Entropy of the lattice gas with at most two particles to a bond on the edge-decorated cubic lattice

The infinite edge-decorated cubic lattice has sites A, B, C and D in each cell (x,y,z). The bonds are A–C, A–C(0,0,−1), B–C, B–C(−1,0,0), C–D, C–D(0,−1,0) and their translates, where a bare letter means cell 0. Each site holds n = 0 to 2 particles, and cᵢⱼ is 1 if nᵢ + nⱼ > 2 and otherwise 0. The Boltzmann weight has a factor (1 − cᵢⱼ) for each bond. Z sums these weights on a box of N sites with free boundaries. Bound p = lim (ln Z)/N, the entropy per site.

Bounds are rounded outwards (lower ones down, upper ones up), and the gaps between them come from the printed numbers.

Give the states 0, 1, 2 independent probabilities (1/3, 1/3, 1/3) on A, B and D; (1, 0, 0) on C, which breaks no exclusion. No state has an entropy above p, so p ≥ 0.8239.

Order the sites by z, then y, then x, then letter, and write the weight as a product of one factor W per site, which depends on that site and on a few earlier ones, its shield. Summing over the last site turns its W into a number R(shield), and so on backwards, so each site multiplies Z by between min R and max R. Moving a positive factor from some sites in one W to their translates in another leaves p unchanged, and can make R more even. Each site is numbered 0, and its shield 1, 2, … is the first k of its list, but always includes those before the semicolon, with which it interacts.
A: C(0,0,−1); D(0,−1,0), C(−1,0,0), D(1,−1,0), C(0,1,−1), C(1,0,−1)
B: C(−1,0,0); A, D(0,−1,0), D(1,−1,0), C(0,1,−1), C(1,0,−1)
C: B, A, D(0,−1,0); D(1,−1,0), C(0,1,−1), C(1,0,−1)
D: C; C(0,1,−1), D(−1,0,0), C(0,2,−1), C(1,1,−1), C(−1,1,−1)
States that break an exclusion within the shield cannot occur, and are left out.

With nothing moved, only the sites that interact with site 0 matter.
A: W = (1 − c₀₁), so R(0) = 3, R(1) = 2, R(2) = 1.
B: W = (1 − c₀₁), so R(0) = 3, R(1) = 2, R(2) = 1.
C: W = (1 − c₀₁)(1 − c₀₂)(1 − c₀₃), so R(000) = 3, R(001) = R(010) = R(011) = R(100) = R(101) = R(110) = R(111) = 2, and otherwise R = 1.
D: W = (1 − c₀₁), so R(0) = 3, R(1) = 2, R(2) = 1.
Hence 1 × 1 × 1 × 1 ≤ e^(4p) ≤ 3 × 3 × 3 × 3, and 0.000 ≤ p ≤ 1.099.

At k = 1, move factors from 1 of A to 0 of C; 1 of B to 0 of C and 1 of D to 0 of C.
A: W = (1 − c₀₁) · (13/10)^n₁ · (15/13)^(n₁²), so R(0) = R(1) = 3, R(2) = 2025/676.
B: W = (1 − c₀₁) · (13/10)^n₁ · (15/13)^(n₁²), so R(0) = R(1) = 3, R(2) = 2025/676.
C: W = (1 − c₀₁)(1 − c₀₂)(1 − c₀₃) · (10/13)^(3n₀) · (13/15)^(3n₀²), so R(000) = 1 + 0.296 + 0.037 = 1.333, R(001) = R(010) = R(011) = R(100) = R(101) = R(110) = R(111) = 1 + 0.296 = 1.296, and otherwise R = 1.000.
D: W = (1 − c₀₁) · (13/10)^n₁ · (15/13)^(n₁²), so R(0) = R(1) = 3, R(2) = 2025/676.
Hence, rounding outwards, 2025/676 × 2025/676 × 1.000 × 2025/676 ≤ e^(4p) ≤ 3 × 3 × 1.334 × 3, and 0.822 ≤ p ≤ 0.897.

Next, arbitrary moved factors are optimized for each side separately, the lower one by a local search. The upper bound is then the Markov entropy decomposition, which replaces the entropy per site by that of a site given its shield. Gaps are relative to Δ ≈ 0.848, the midpoint of the best bounds.
k | shield states | p ≥ | p ≤ | gap/Δ | time
1 | 36 | 0.833 | 0.875 | 5.0% | 0.3 s
2 | 54 | 0.842 | 0.861 | 2.2% | 0.3 s
3 | 108 | 0.8471 | 0.8502 | 0.37% | 0.4 s
4 | 324 | 0.8481 | 0.8496 | 0.18% | 0.6 s
5 | 972 | 0.84823 | 0.84905 | 0.097% | 2 s
6 | 2,916 | 0.84832 | 0.84860 | 0.033% | 19 s

The Bethe approximation, 0.84844, is not excluded by the bounds. At k = 4, the upper bound is 1.099 with nothing moved, 0.8744 with one-site factors, 0.8533 with pairs, 0.8497 with triples and 0.8496 with four-site factors, as with all factors.

The local distribution that attains the k = 6 upper bound has, uncertified, ⟨nᵢ⟩ = 0.701, against 0.750 in the product state. With an added weight w^(nᵢ) for each site, w = 50/51 gives p ≤ 0.83482 and w = 51/50 gives p ≤ 0.86259. As p is convex in ln w, with slope ⟨nᵢ⟩, chords to p ≥ 0.84832 prove 0.681 ≤ ⟨nᵢ⟩ ≤ 0.721, averaged over sites.